Spin conditions in density-matrix bounds: maleimide (C₄H₃NO₂) with C1–O1 at 1.4 Å, (6e, 6o)

The model geometry is planar C2v, with these bond lengths in Å: C1–O1, C4–O2 1.20; C1–C2, C3–C4 1.49; C1–N, C4–N 1.38; C2–C3 1.33; C2–H1, C3–H2 1.07; N–H3 1.01. Angles: C4–N–C1 112°, O1–C1–N 126°, H1–C2–C1 122°. From there C1–O1 is set to 1.4 Å, the pieces moving rigidly. H is the Coulomb Hamiltonian of 6 electrons in the 6 natural orbitals of a CASSCF/6-31G solution, averaged equally over ³A′ and ¹A′, with 22 inner orbitals (19 a′, 3 a″) kept full. This finite model is defined by its integrals in double precision, and its lower bounds say nothing about the continuum.

Orbitals (Cs labels; main atomic weights):
1 (a′): σ(C1–C2); C2 2p 39%, C1 2p 29%, C1 2s 20%
2 (a′): σ(C1–O1); O1 2p 63%, C1 2p 26%
3 (a″): π(C1–O1); O1 2p 65%, C1 2p 25%
4 (a″): π*(C1–O1); C1 2p 46%, O1 2p 35%
5 (a′): σ*(C1–O1); O1 2p 30%, C1 2s 28%, C1 2p 26%
6 (a′): σ*(C1–C2); C1 2p 36%, C2 2p 31%, C2 2s 15%

The determinant Φ with occupations |221100⟩ and unpaired spins up lies at −357.1202 hartree. E is H's lowest triplet eigenvalue, in millihartree (mEh) from there, and −E will be called the correlation energy. How much does each way of imposing the spin tighten the lower bound, and can the bounds order the triplet and the singlet of this H?

Energy bounds are rounded outwards (lower ones down, upper ones up). The gaps and percentages that follow come from the printed numbers.

⟨H⟩ is linear in the one- and two-electron density matrices (the moments), so its minimum under conditions that every state obeys is a lower bound, here certified in interval arithmetic. The minimizing moments are called the optimum. With annihilators a, occupations n = a†a and their total N, ⟨B†B⟩ ≥ 0 for any linear combination B of monomials aa (D), a†a† (Q) or a†a (G). For aaa (T1) or a†aa (T2), the three-electron terms cancel in ⟨B†B + BB†⟩ ≥ 0. T2′ is ⟨B†B + CC†⟩ ≥ 0, where C is of type a†aa and B adds single annihilators to it.

Full CI (93 ³A′ functions) gives a state Ψ with the leading weights |221100⟩ 0.971, |201120⟩ 0.012, |021102⟩ 0.0055, |212010⟩ 0.0033, |021111⟩ 0.0014, |211110⟩ 0.0012 and occupations 1.982, 1.967, 1.003, 0.997, 0.034, 0.017. Ψ proves E ≤ −45.999 and is numerically exact, so a lower bound's gap to that is its own slack. The lowest singlet (¹A′, led by |222000⟩ 0.907, |220200⟩ 0.053) is at most −175.962, the lowest quintet (⁵A′, led by |211110⟩ 0.950, |121110⟩ 0.030) is at most 548.2 and the lowest septet (⁷A′, led by |111111⟩ 1.00) is at most 1301.2.

With only ⟨X(N − 6)⟩ = 0, for X = 1 or a†a, every spin is admitted, so the singlet caps the bound at −175.962. ⟨X(S_z − 1)⟩ = 0 admits every S ≥ 1. ⟨S²⟩ = 2 on spin-averaged moments admits mixtures, such as 2/3 singlet and 1/3 quintet (2/3×0 + 1/3×6 = 2). Those trial states give 2/3×(−175.962) + 1/3×548.2 ≈ 65.4, which is above E, so this mixture does no harm. One can also fix ⟨S²⟩ together with any S_z of the triplet. In the top component, S_z = 1, which is Ψ's and has 4 ↑ and 2 ↓ electrons, ⟨S₋S₊⟩ = 2 − 1×2 = 0, so ⟨XS₊⟩ = 0 as well.

Lower bounds on E, with gaps over the correlation energy:
imposed | moments | DQG | DQG+T1 | DQG+T1+T2′ | seconds | ⟨S²⟩ at DQG
no spin | 204 | −184.7 (302%) | −178.6 (288%) | −176.6 (284%) | 0.1/0.2/1.2 | 0.01
S², averaged | 204 | −60.31 (31%) | −47.459 (3.2%) | −46.529 (1.2%) | 0.1/0.2/1.2 | 2.00
S_z = 1 alone | 500 | −47.196 (2.6%) | −46.108 (0.24%) | −46.006 (0.015%) | 0.4/0.8/4.8 | 2.00
S², S_z = 0 | 500 | −59.86 (30%) | −47.218 (2.7%) | −46.393 (0.86%) | 0.4/0.8/3.8 | 2.00
S², S_z = 1, S₊ | 500 | −47.174 (2.6%) | −46.105 (0.23%) | −46.006 (0.015%) | 0.3/0.5/2.9 | 2.00

The top component closes 92% of the averaged DQG gap. In a true triplet, the projection theorem gives that component's n↑, n↓ = n/2 ± 1/2 ⟨s·S⟩ for an orbital with occupation n and spin s. At the DQG optima (uncertified):
orbital | n↑, n↓ in Ψ | top component | averaged n | averaged ⟨s·S⟩ | implied n↑, n↓
1 | 0.992, 0.990 | 0.991, 0.989 | 1.971 | 0.014 | 0.993, 0.979
2 | 0.986, 0.982 | 0.986, 0.981 | 1.949 | 0.024 | 0.987, 0.963
3 | 0.999, 0.004 | 0.999, 0.005 | 1.057 | 0.967 | 1.012, 0.045
4 | 0.995, 0.002 | 0.995, 0.002 | 0.943 | 0.965 | 0.954, −0.011
5 | 0.020, 0.015 | 0.020, 0.015 | 0.054 | 0.019 | 0.037, 0.018
6 | 0.009, 0.008 | 0.009, 0.008 | 0.025 | 0.012 | 0.019, 0.007
No triplet has n₃↑ = 1.012 or n₄↓ = −0.011.

Even in the top component, the DQG optimum violates T1, for example on orbitals 2 [σ(C1–O1)], 5 [σ*(C1–O1)] and 6 [σ*(C1–C2)]. Take B₁ = a₆↑a₅↓a₅↑ and B₂ = a₆↑a₅↑a₂↓ (braces are anticommutators).
rounded mean of | Ψ | DQG
{B₁†, B₁} = n₅↑n₅↓n₆↑ + (1−n₅↑)(1−n₅↓)(1−n₆↑) = 1 − n₅↑ − n₅↓ − n₆↑ + n₅↑n₅↓ + n₅↑n₆↑ + n₅↓n₆↑ | 0.9711 | 0.9724
{B₂†, B₂} = n₂↓n₅↑n₆↑ + (1−n₂↓)(1−n₅↑)(1−n₆↑) | 0.0008 | −0.0002
{B₁†, B₂} = −[n₅↑n₆↑ − (1−n₅↑)(1−n₆↑)]a†₅↓a₂↓ = (1 − n₅↑ − n₆↑)a†₅↓a₂↓ | 0.0228 | 0.0232
The last column's −0.0002 for B₂ is already impossible, and the cross term makes it worse. For B = B₁ − 25B₂, ⟨B†B + BB†⟩ = 0.9724 − 625×0.0002 − 50×0.0232 = −0.3126, against 0.3311 in Ψ. Alone, this 2×2 block gives E ≥ −47.164, closing 0.9% of the gap.

There too, the DQG optimum violates T2, for example on orbitals 1 [σ(C1–C2)], 3 [π(C1–O1)], 4 [π*(C1–O1)] and 6 [σ*(C1–C2)]. Take B₁ = a†₁↓a₄↓a₃↓ and B₂ = a†₆↑a₄↑a₃↓.
rounded mean of | Ψ | DQG
{B₁†, B₁} = (1−n₁↓)n₃↓n₄↓ + n₁↓(1−n₃↓)(1−n₄↓) = n₁↓ − n₁↓n₃↓ − n₁↓n₄↓ + n₃↓n₄↓ | 0.9858 | 0.9858
{B₂†, B₂} = n₃↓n₄↑(1−n₆↑) + (1−n₃↓)(1−n₄↑)n₆↑ | 0.0005 | 0.0002
{B₁†, B₂} = [n₃↓ + (1−n₃↓)]a†₄↓a†₆↑a₄↑a₁↓ = a†₄↓a†₆↑a₄↑a₁↓ | −0.0191 | −0.0232
In the last column the cross term's size exceeds the Cauchy–Schwarz limit √(0.9858×0.0002) = 0.0140. For B = B₁ + 29B₂, ⟨B†B + BB†⟩ = 0.9858 + 841×0.0002 − 58×0.0232 = −0.1916, against 0.2985 in Ψ. Alone, this 2×2 block gives E ≥ −47.172, closing 0.2% of the gap.

With averaged moments, the DQG optimum violates T1, for example on orbitals 2 [σ(C1–O1)], 3 [π(C1–O1)] and 5 [σ*(C1–O1)]. For B = a₅↑a₃↓a₂↑, {B†, B} = n₂↑n₃↓n₅↑ + (1−n₂↑)(1−n₃↓)(1−n₅↑) = 1 − n₂↑ − n₃↓ − n₅↑ + n₂↑n₃↓ + n₂↑n₅↑ + n₃↓n₅↑ has the mean 0.003 in the averaged Ψ, but −0.005 in that optimum.

The singlet is bounded with averaged moments and ⟨S²⟩ = 0. With the top component's bounds and the two trial energies, that encloses its height above the triplet.
conditions | singlet ≥ | at least | at most
DQG | −184.15 | −184.15 − (−45.999) = −138.151 | −175.962 − (−47.174) = −128.788
DQG+T1 | −178.42 | −178.42 − (−45.999) = −132.421 | −175.962 − (−46.105) = −129.857
DQG+T1+T2′ | −176.510 | −176.510 − (−45.999) = −130.511 | −175.962 − (−46.006) = −129.956
DQG proves that the singlet is the lower of the two in these orbitals, and the last rung pins the splitting to a width of 0.555, or 0.43% of the trial energies' difference.